Weighted cluster bounds for the Kondo lattice model on the Tasaki square lattice at n = 1

Spin-½ electrons move on an infinite two-dimensional lattice with sites A, B and C in each cell. Each site i also has a localized spin ½, labelled i′. Each cell's bonds, with the far end's cell offset in brackets, are of two types:
  α (base): A–A(1,0), A–A(0,1), with t = 1
  β (teeth): A–B, A–C, B–A(1,0), C–A(0,1), with t = 2
Coordination numbers are 8 for A, and 2 for B and C.

  H = −Σ_bonds t T_ij + Σ_sites J_K S_i·S_i′,

with T_ij = Σ_σ (c†_iσ c_jσ + h.c.), n_i = n_i↑ + n_i↓ and S_i the spin at i. Here J_K = 3. There is n = 1 electron per site, and e is the ground-state energy per site. How well do clusters of 2 to 5 sites, and stars, bound e from below?

Bounds are rounded outwards (lower ones down, upper ones up), and levels are rounded down unless marked “about”. Unless stated otherwise, gaps and percentages come from the printed numbers.

Single bonds. Sharing each site's terms equally among its bonds writes H as a sum of two-site operators h.
  α, 2 per cell (1 = A, 2 = A): h = −T_12 + 0.375(S_1·S_1′ + S_2·S_2′). With N = 0 to 4 electrons the lowest levels are 0, −3/32 − 0.0625√313 ≥ −1.1995, −2.0321, −3/32 − 0.0625√313 ≥ −1.1995 and 0.
  β, 4 per cell (1 = A, 2 = B): h = −2 T_12 + 0.375 S_1·S_1′ + 1.5 S_2·S_2′. The levels are 0, −2.6486, −4.1054, −2.6486 and 0.
The minima add, so e ≥ [2 × (−2.0321) + 4 × (−4.1054)]/3 = −6.8286.

Stars. Give each site its own terms and half of each of its bonds. Its neighbours then enter through a single orbital 2, with hopping ½√(Σt²).
  A: Σt² = 4 × 1² + 4 × 2², so h = −√5 T_12 + 3 S_1·S_1′, with lowest levels 0, −1.125 − 0.125√401 ≥ −3.6282, −4.7402, −1.125 − 0.125√401 ≥ −3.6282 and 0 for N = 0 to 4.
  B and C: Σt² = 2 × 2², so h = −√2 T_12 + 3 S_1·S_1′, with lowest levels 0, −1.125 − 0.125√209 ≥ −2.9322, −3.3276, −1.125 − 0.125√209 ≥ −2.9322 and 0 for N = 0 to 4.
So e ≥ [−4.7402 + 2 × (−3.3276)]/3 ≥ −3.7985.

Upper bounds come from trial states. Uncorrelated sites, filled at random so as to minimize just the on-site terms, have energy −2.25. A Fermi sea among frozen local spins (hardly any net spin) gives e ≤ −2.9596. Separate strips holding 7/9 of the bonds, in matrix-product states of bond dimension 120, give e ≤ −3.2858. A gap is the distance from a lower bound to −3.2858, relative to the energy −2.25 + 3.2858 = 1.0358 gained over the uncorrelated sites.

Anderson's clusters. Averaging a ground state over the lattice's symmetries keeps its energy and gives equivalent terms equal means. The equivalent sites are B ~ C. So if a cluster operator h has the same total coefficient, for each type of term, as one cell of H − μ Σ n_i, then 3e − 3μ = ⟨h⟩, which is at least the lowest level λ of h over all sectors of particle number and Sᶻ. Each bound has its own best μ, and a cluster's means refer to a mixture of the lowest states of h with the right density. The table gives the lower bound on e when each total is shared equally, and when the shares are optimized. Sites are named by position, so B10 is site B of cell (1,0).
row | sites | shape | bonds | largest sector | equal weights | optimized | gap | seconds
(a) | A00 B00 A10 | triangle | 1α 2β | 56 | −4.3912 | −4.3912 | 107% | <0.1
(b) | A00 B00 C00 A01 | triangle, one dangling site | 1α 3β | 346 | −4.5368 | −4.2545 | 94% | 0.6
(c) | A00 B00 C00 A01 A10 | two triangles | 2α 4β | 2252 | −4.2468 | −4.1240 | 81% | 2
With equal weights (b) loses to some smaller cluster. No row reaches the star bound.

Number the sites as listed, from 1. Row (b) has bonds α 14, β 12 13 34. Its optimized weights, at μ = 0.75, round to
  h = −2 T_14 − 1.21 T_12 − 3.94 T_13 − 2.85 T_34 + 3 S_1·S_1′ + 0.31 S_2·S_2′ + 5.69 S_3·S_3′ − 0.75 n_4 + 0.23 n_2 − 1.73 n_3.
With 0, 1, 2, … electrons the lowest levels are about 0.00, −9.43, −14.71, −15.014, −15.013, −14.83, −13.73, −10.44, −4.50. The proved minimum gives e ≥ [−15.0142 + 0.75 × 3]/3 ≥ −4.2548. A separate certificate, not shown, has less rounded coefficients, and its own minimum over all particle numbers gives −4.2545.

Row (c) has bonds α 14 15, β 12 13 25 34. In its certificate, at μ = 1.05, h is the sum over rows of the coefficient times the average of the operators.
operators | equal share | mean at equal shares (uncertified) | optimized coefficient, rounded
T_ij on β bonds, total −8:
  T_12, T_13 | 1/2 | 0.98 | −5.18
  T_25, T_34 | 1/2 | 1.25 | −2.82
S_i·S_i′ on A, total 3:
  S_1·S_1′ | 1/3 | −0.16 | 2.69
  S_4·S_4′, S_5·S_5′ | 2/3 | −0.32 | 0.31
n_i on A, total −1.05:
  n_1 | 1/3 | 0.74 | −0.28
  n_4, n_5 | 2/3 | 0.82 | −0.77
The terms that leave no choice add −2(T_14 + T_15)/2 + 6(S_2·S_2′ + S_3·S_3′)/2 − 2.1(n_2 + n_3)/2.
The levels are about 0.00, −6.48, −11.29, −14.36, −15.521, −15.522, −15.43, −15.12, −13.43, −10.85, −6.30. The proved minimum gives e ≥ [−15.5224 + 1.05 × 3]/3 ≥ −4.1242. A separate certificate with less rounded coefficients gives −4.1240. Equal weights let ⟨T_25⟩ exceed ⟨T_12⟩ by 0.27, and the optimum brings both to about 1.08.

Reweighting (c) gains 0.1228, or 13% of its gap at equal weights. By the unrounded bounds of separate runs, reweighting only T_ij gives 23% of that gain, only S_i·S_i′ gives 21% and only n_i gives 2%. Reweighting all but T_ij gives 21%, all but S_i·S_i′ gives 26% and all but n_i gives over 99%.

The gap 0.8382 of (c) splits among the terms of H by the difference of their uncertified means:
term | coefficient per site | mean in the bound | in the best trial state | part of the gap
T_ij on α bonds | −2/3 | 0.653 | 0.184 | 0.313
T_ij on β bonds | −8/3 | 1.077 | 0.645 | 1.152
S_i·S_i′ on A | 1 | −0.182 | −0.349 | −0.167
S_i·S_i′ on B and C | 2 | −0.317 | −0.547 | −0.460

Result: −3.7985 ≤ e ≤ −3.2858, a gap of 49%. The lower bound comes from the stars, as worked above. The best mean-field energy found, −2.9596, is too high by 0.3262 to 0.8389.